Building the Kantorovich potential of three electrons on 7 sites of a face-centred cubic lattice

A finite lattice model has three electrons, at most one per site. With coordinates in units of 1/√2, the sites are A (1,1,0), B (0,2,0), C (1,3,0), D (2,1,1), E (2,0,2), F (3,1,2), G (1,0,3). The Coulomb pair energy 36/r is rounded to w = 36, 25, 21, 18, 16, 15, 14, 12 at squared distances r² = 1, 2, 3, 4, 5, 6, 7, 9. The mean occupations are ρ = A 0.65, B 0.25, C 0.2, D 0.9, E 0.45, F 0.35, G 0.2. A plan is a mixture of configurations (lists of occupied sites) with these means, and V is the least mean repulsion of any plan. No quantum state with these occupations has less.

The pair energies are
   B  C  D  E  F  G
A 36 25 36 21 18 16
B    36 21 15 14 14
C       21 14 15 12
D          36 36 21
E             36 36
F                21

Given any potential u on the sites, call a configuration's repulsion minus its sum of u its net energy. If c is the lowest of the 35 net energies, averaging gives V ≥ c + Σ u_i ρ_i. Start from the Fermi–Amaldi potential, 2/3 of Σ_{j≠i} w_ij ρ_j, rounded: u = A 44, B 43, C 39, D 44, E 48, F 47, G 39. The lowest is BFG, with c = 49 − 43 − 47 − 39 = −80, so V ≥ −80 + 132.6 = 52.6.

If every lowest configuration has at most k electrons in a set S, but ρ(S) > k, raising u on S by δ gains δ(ρ(S) − k), until a fuller configuration ties. Each step scans many sets for an S with a large gain. It lists the configurations that are lowest, then one that ties with them soonest and its present net energy.
1. S = DE has ρ = 1.35 but gets none from BFG. BEF has 1 there, at 65 − 43 − 48 − 47 = −73, so δ = 7. Now u = (44, 43, 39, 51, 55, 47, 39), c = −80, V ≥ 62.05.
2. S = ADF has ρ = 1.9 but gets 1 from BEF, BFG. AFG has 2 there, at 55 − 44 − 47 − 39 = −75, so δ = 5. Now u = (49, 43, 39, 56, 55, 52, 39), c = −85, V ≥ 66.55.
3. S = AD has ρ = 1.55 but gets at most 1 from AFG, BEF, BFG. ADG has 2 there, at 73 − 49 − 56 − 39 = −71, so δ = 14. Now u = (63, 43, 39, 70, 55, 52, 39), c = −99, V ≥ 74.25.
4. S = DEF has ρ = 1.7 but gets 1 from ADG, AFG. BDE has 2 there, at 72 − 43 − 70 − 55 = −96, so δ = 3. Now u = (63, 43, 39, 73, 58, 55, 39), c = −102, V ≥ 76.35.
5. S = ACDEF has ρ = 2.55 but gets 2 from ADG, AFG, BDE. ADE has 3 there, at 93 − 63 − 73 − 58 = −101, so δ = 1. Now u = (64, 43, 40, 74, 59, 56, 39), c = −104, V ≥ 76.9.
6. S = C has ρ = 0.2 but gets none from ADE, ADF, ADG, AEF, AFG, BDE. ACE has 1 there, at 60 − 64 − 40 − 59 = −103, so δ = 1. Now u = (64, 43, 41, 74, 59, 56, 39), c = −104, V ≥ 77.1.
7. S = CD has ρ = 1.1 but gets at most 1 from ACE, ADE, ADF, ADG, AEF, AFG, BDE. CDE has 2 there, at 71 − 41 − 74 − 59 = −103, so δ = 1. Now u = (64, 43, 42, 75, 59, 56, 39), c = −105, V ≥ 77.2.

The lowest configurations can now be mixed into ρ, and such a plan attains the bound:
probability | configuration | repulsion | sum of u
0.35 | ADF | 36 + 18 + 36 = 90 | 195
0.25 | BDE | 21 + 15 + 36 = 72 | 177
0.2 | ADG | 36 + 16 + 21 = 73 | 178
0.1 | ACE | 25 + 21 + 14 = 60 | 165
0.1 | CDE | 21 + 14 + 36 = 71 | 176
Hence V = 0.35·90 + 0.25·72 + 0.2·73 + 0.1·60 + 0.1·71 = 77.2, which is 22.07 below the mean field, Σ_{i<j} w_ij ρ_i ρ_j ≈ 99.27. Relative to that 22.07, the gap was 111% initially, 48% after step 2, 3.9% after step 4 and 0.45% after step 6.

Other starting points would have given:
trial potential | u, rounded | lowest | V ≥ | gap
zero | 0, 0, 0, 0, 0, 0, 0 | CFG | 48 | 132%
the Hartree potential Σ_{j≠i} w_ij ρ_j | 65, 64, 58, 66, 72, 71, 59 | BFG | 53.3 | 108%
the potential of ρ less the one unit of charge nearest the site (its own first) | 53, 37, 35, 62, 53, 48, 35 | ACE, AFG | 73.15 | 18%